Free energy of the five-state Potts ferromagnet on the honeycomb lattice

The infinite honeycomb lattice has sites A and B in each cell (x,y). The bonds are A–B, A–B(−1,0), A–B(0,−1) and their translates, where a bare letter means cell 0. Each site has one of the colours a, b, c, d, e, and δᵢⱼ is 1 for equal colours and 0 otherwise. The Boltzmann weight has a factor 5^δᵢⱼ for each bond. Z sums these weights on a box of N sites with free boundaries. Bound p = lim (ln Z)/N, which is −βf per site.

Bounds are rounded outwards (lower ones down, upper ones up). Gaps and percentages come from the printed numbers.

Give the states a, b, c, d, e independent probabilities (1/98, 47/49, 1/98, 1/98, 1/98) on every site. By Gibbs–Bogoliubov, p is at least any state's entropy plus its mean log weight, here 0.2271 + 1.3807 ln 5, so p ≥ 2.4492.

Order the sites by y, then x, then letter, and write the weight as a product of one factor W per site, which depends on that site and on a few earlier ones, its shield. Summing over the last site turns its W into a number R(shield), and so on backwards, so each site multiplies Z by between min R and max R. Moving a positive factor from some sites in one W to their translates in another leaves p unchanged, and can make R more even. Each site is numbered 0, and its shield 1, 2, … is the first k of its list, but always includes those before the semicolon, with which it interacts.
A: B(−1,0), B(0,−1); B(1,−1), B(2,−1), B(3,−1), B(−2,0), B(4,−1)
B: A; B(1,−1), B(−1,0), B(2,−1), B(3,−1), B(−2,0), B(4,−1)
Shield states are listed up to permuting the colours.

With nothing moved, only the sites that interact with site 0 matter.
A: W = 5^(δ₀₁ + δ₀₂), so R(aa) = 25 + 4 = 29, R(ab) = 2×5 + 3 = 13.
B: W = 5^δ₀₁, and R = 5 + 4 = 9 always.
Hence 13 × 9 ≤ e^(2p) ≤ 29 × 9, and 2.381 ≤ p ≤ 2.783.

At k = 2, move factors from 1,2 of A to 0,2 of B.
A: W = 5^(δ₀₁ + δ₀₂) · (4/9)^δ₁₂, so R(aa) = 100/9 + 4×4/9 = 116/9, R(ab) = 2×5 + 3 = 13.
B: W = 5^δ₀₁ · (9/4)^δ₀₂, so R(aa) = 45/4 + 4 = 61/4, R(ab) = 5 + 9/4 + 3 = 41/4.
Hence 116/9 × 41/4 ≤ e^(2p) ≤ 13 × 61/4, and 2.441 ≤ p ≤ 2.645.

At k = 3, move factors from 1,2 of A to 0,2 of B; 2,3 of A to 3,0 of B; 1,2 of B to 0,3 of A and 1,3 of B to 0,1 of A.
A: W = 5^(δ₀₁ + δ₀₂) · (3/7)^δ₁₂ · (16/19)^δ₂₃ · (20/13)^δ₀₃ · (25/23)^δ₀₁, so R(aaa) = 15.09 + 4×0.36 = 16.53, R(aab) = 11.646 + 0.659 + 3×0.429 ≈ 13.59, R(aba) = 8.36 + 5.00 + 3 = 16.36, R(abb) = 4.58 + 6.48 + 3×0.84 = 13.58, R(abc) = 5.43 + 5.00 + 1.54 + 2 = 13.97.
B: W = 5^δ₀₁ · (7/3)^δ₀₂ · (19/16)^δ₀₃ · (13/20)^δ₁₂ · (23/25)^δ₁₃, so R(aaa) = 8.28 + 4×0.60 = 10.68, R(aab) = 7.583 + 0.772 + 3×0.650 ≈ 10.31, R(aba) = 5.46 + 2.15 + 3×0.92 = 10.37, R(abb) = 5.00 + 2.77 + 3 = 10.77, R(abc) = 5.00 + 2.33 + 1.19 + 2 = 10.52.
Hence, rounding outwards, 13.58 × 10.30 ≤ e^(2p) ≤ 16.54 × 10.78, and 2.470 ≤ p ≤ 2.592.

At k = 4, move factors from 1,2 of A to 0,2 of B; 1,3 of A to 0,4 of B; 2,3 of A to 3,0 of B; 1,2 of B to 0,3 of A and 1,3 of B to 0,1 of A.
A: W = 5^(δ₀₁ + δ₀₂) · (3/7)^δ₁₂ · (14/17)^δ₁₃ · (16/19)^δ₂₃ · (11/7)^δ₀₃ · (9/8)^δ₀₁, so R(aaaa) = R(aaab) = 13.136 + 4×0.297 ≈ 14.32, R(aaba) = R(aabb) = R(aabc) = 12.05 + 0.67 + 3×0.43 = 14.01, R(abaa) = R(abab) = R(abac) = 7.279 + 4.118 + 3×0.824 ≈ 13.87, R(abba) = R(abbb) = R(abbc) = 4.74 + 6.62 + 3×0.84 = 13.88, and otherwise R = 14.20.
B: W = 5^δ₀₁ · (7/3)^δ₀₂ · (17/14)^δ₀₄ · (19/16)^δ₀₃ · (7/11)^δ₁₂ · (8/9)^δ₁₃, so R(aaaa) = 11.78, R(aaab) = 10.22, R(aaba) = 11.68, R(aabb) = 10.25, R(aabc) = 10.23, R(abaa) = 11.15, R(abab) = 10.46, R(abac) = 5.28 + 2.07 + 1.08 + 2×0.89 = 10.21, R(abba) = 6.07 + 2.77 + 3 = 11.84, R(abbb) = 11.36, R(abbc) = 10.99, R(abca) = 11.59, R(abcb) = 11.02, R(abcc) = 10.78, R(abcd) = 10.74.
Hence, rounding outwards, 13.86 × 10.20 ≤ e^(2p) ≤ 14.33 × 11.85, and 2.475 ≤ p ≤ 2.568.

Next, arbitrary moved factors are optimized for each side separately, the lower one by a local search. The upper bound is then the Markov entropy decomposition, which replaces the entropy per site by that of a site given its shield. Gaps are relative to Δ = p − 2.0923, the gain over uniformly random states, which is 0.421 at the midpoint of the best bounds.
k | shield states | p ≥ | p ≤ | gap/Δ | time
1 | 3 | 2.469 | 2.783 | 75% | 0.2 s
2 | 4 | 2.476 | 2.642 | 39% | 0.2 s
3 | 10 | 2.481 | 2.586 | 25% | 0.2 s
4 | 30 | 2.497 | 2.539 | 10% | 0.3 s
5 | 104 | 2.500 | 2.534 | 8.1% | 0.7 s
6 | 404 | 2.506 | 2.523 | 4.0% | 5 s
7 | 1,710 | 2.507 | 2.520 | 3.1% | 4 s

Adding B(2,−1) for A and B(2,−1) for B at k = 4 divides the gap by 2.5, while adding B(3,−1) for A and B(3,−1) for B at k = 5 removes 19% of it. The Bethe approximation, 2.4911, lies 3.8% of Δ below the best lower bound. At k = 6, the upper bound is 2.783 with nothing moved, no better with one-site factors, 2.534 with pairs, 2.524 with triples and 2.523 with four-site factors, as with all factors.

The local distribution that attains the k = 7 upper bound has, uncertified, ⟨δᵢⱼ⟩ = 0.668, against 0.920 in the product state. With the weight 5^(δᵢⱼ) changed to w^(δᵢⱼ), the bounds on p are these.
w | product state ≥ | k = 6 ≥ | k = 6 ≤
2 | 1.817 | 1.8829626 | 1.8829646
3 | 1.939 | 2.11520 | 2.11541
4 | 2.153 | 2.3198 | 2.3225
5 | 2.449 | 2.506 | 2.523
6 | 2.707 | 2.716 | 2.733
8 | 3.127 | 3.1295 | 3.1320
15 | 4.063 | 4.063420 | 4.063500